Free energy of the spin-½ XY antiferromagnet in a field on the square-kagome lattice at T = 2

The infinite square-kagome lattice has sites A to F in each cell (x,y). The bonds are A–B, A–C, A–D, A–F(0,−1), B–C(1,0), B–E, B–F(0,−1), C–D, C–E(−1,0), D–E, D–F, E–F and their translates, where a bare letter means cell 0. Each site has Pauli matrices X, Y, Z, and H is the sum of XᵢXⱼ + YᵢYⱼ over bonds and −2 Zᵢ over sites. Bound f = −T ln tr e^(−H/T) per site.

Bounds are rounded outwards (lower ones down, upper ones up). Gaps and their scale Δ come from the printed numbers, and Δ is rounded up.

Cover the lattice with copies of a tile of N sites. The product of their Gibbs states gives Nf ≤ −T ln tr e^(−H_tile/T) + ⟨cut bonds⟩ (Gibbs–Bogoliubov). For a lower bound, put bonds related by H's symmetries in one class, and divide each coupling in the tile by the share of its class that the tiles keep. H is then the mean of that tiling's symmetric images, and as f is concave in H, Nf is at least the scaled tile's free energy.

The tile 1 = A, 2 = B, 3 = C, 4 = D, 5 = E, 6 = F has the trace 2e^(6) + e^(5.34) + e^(5.05) + e^(5) + e^(4.79) + … ≈ 1814.3, and the cut bonds average zero, so f ≤ −2.5011. Scaling 1–3, 3–4, 4–6, 5–6 by 2 makes the trace e^(7.09) + e^(6.96) + 3e^(6) + e^(5.87) + e^(5.60) + … ≈ 4970, so f ≥ −2.8371.

These are the bounds from the most compact tiles found, with times that leave out that search.
N | bonds kept | f ≥ | f ≤ | time
6 | 8 of 12 | −2.8371 | −2.5011 | 0.02 s
12 | 18 of 24 | −2.6785 | −2.5059 | 2 s

Now order the sites by y, then x, then letter. Give each a shield, a few earlier sites, and let h be its bonds to earlier sites plus its field. By strong subadditivity, f is at least the mean over sites of ⟨h⟩ − T[S(site and shield) − S(shield)]. Each term alone is at least −T ln λmax(R), where R is e^(−h/T) traced over the site.
A has the earlier neighbour F(0,−1), and R has eigenvalues 3.528, 3.914. Its shield then grows by B(−1,0), E(−1,0), F(1,−1).
B has the earlier neighbours A, F(0,−1), and R has eigenvalues 3.086, 4.052, 4.863, 5.829. Its shield then grows by F(1,−1), B(−1,0).
C has the earlier neighbours A, E(−1,0), B(−1,0), and R has eigenvalues 3.528 (×2), 3.914 (×2), 4.667, 5.944, 8.239, 8.749. Its shield then grows by B.
D has the earlier neighbours C, A, and R has eigenvalues 3.086, 4.052, 4.863, 5.829. Its shield then grows by B, F(1,−1).
E has the earlier neighbours D, B, and R has eigenvalues 3.086, 4.052, 4.863, 5.829. Its shield then grows by F(1,−1), F(−1,0).
F has the earlier neighbours E, D, and R has eigenvalues 3.086, 4.052, 4.863, 5.829. Its shield then grows by F(−1,0), F(1,−1).
So −(1/3) ln(3.914 × 5.829 × 8.749 × 5.829 × 5.829 × 5.829) gives f ≥ −3.53. The Markov entropy decomposition instead minimizes that mean over density matrices that agree wherever their images under H's symmetries overlap, with shields grown to k sites. Its gap to the best tiling's f ≤ −2.5059 is given relative to Δ = 1.24, the most that the best lower bound lets f lie below −T ln 2.
k | unknown averages | f ≥ | gap/Δ | time
1 | 39 | −2.6359 | 10% | 0.4 s
2 | 45 | −2.6354 | 10% | 0.3 s
3 | 135 | −2.6184 | 9.1% | 0.4 s
4 | 648 | −2.6175 | 9.0% | 2 s

These are some uncertified averages in the density matrices that attain those bounds, with a dash where none of them holds the sites.
average | k = 1 | k = 2 | k = 4
⟨XX⟩ on A, B | −0.190 | −0.191 | −0.179
⟨XX⟩ on A, C | −0.173 | −0.172 | −0.171
⟨Z⟩ on A | 0.543 | 0.543 | 0.554
⟨Z⟩ on C | 0.555 | 0.556 | 0.556
⟨XX⟩ on A, B(−1,0) | 0.130 | 0.027 | 0.045
⟨XX⟩ on F(0,−1), B(−1,0) | – | −0.081 | −0.015
⟨XX⟩ on A, E(−1,0) | 0.130 | 0.228 | 0.047
⟨XX⟩ on D, B | 0.373 | 0.373 | 0.088

For comparison, the high-temperature series −T ln 2 − 4T⁻¹ + (4/3)T⁻² + (34/3)T⁻³ is no bound. It is set beside the bounds on f here.
T | k = 3 ≥ | tiles ≤ | series
8 | −6.008 | −5.952 | −6.002
4 | −3.588 | −3.498 | −3.512
2 | −2.619 | −2.505 | −1.636
1 | −2.261 | −2.166 | 7.974
1/2 | −2.121 | −2.062 | 87.653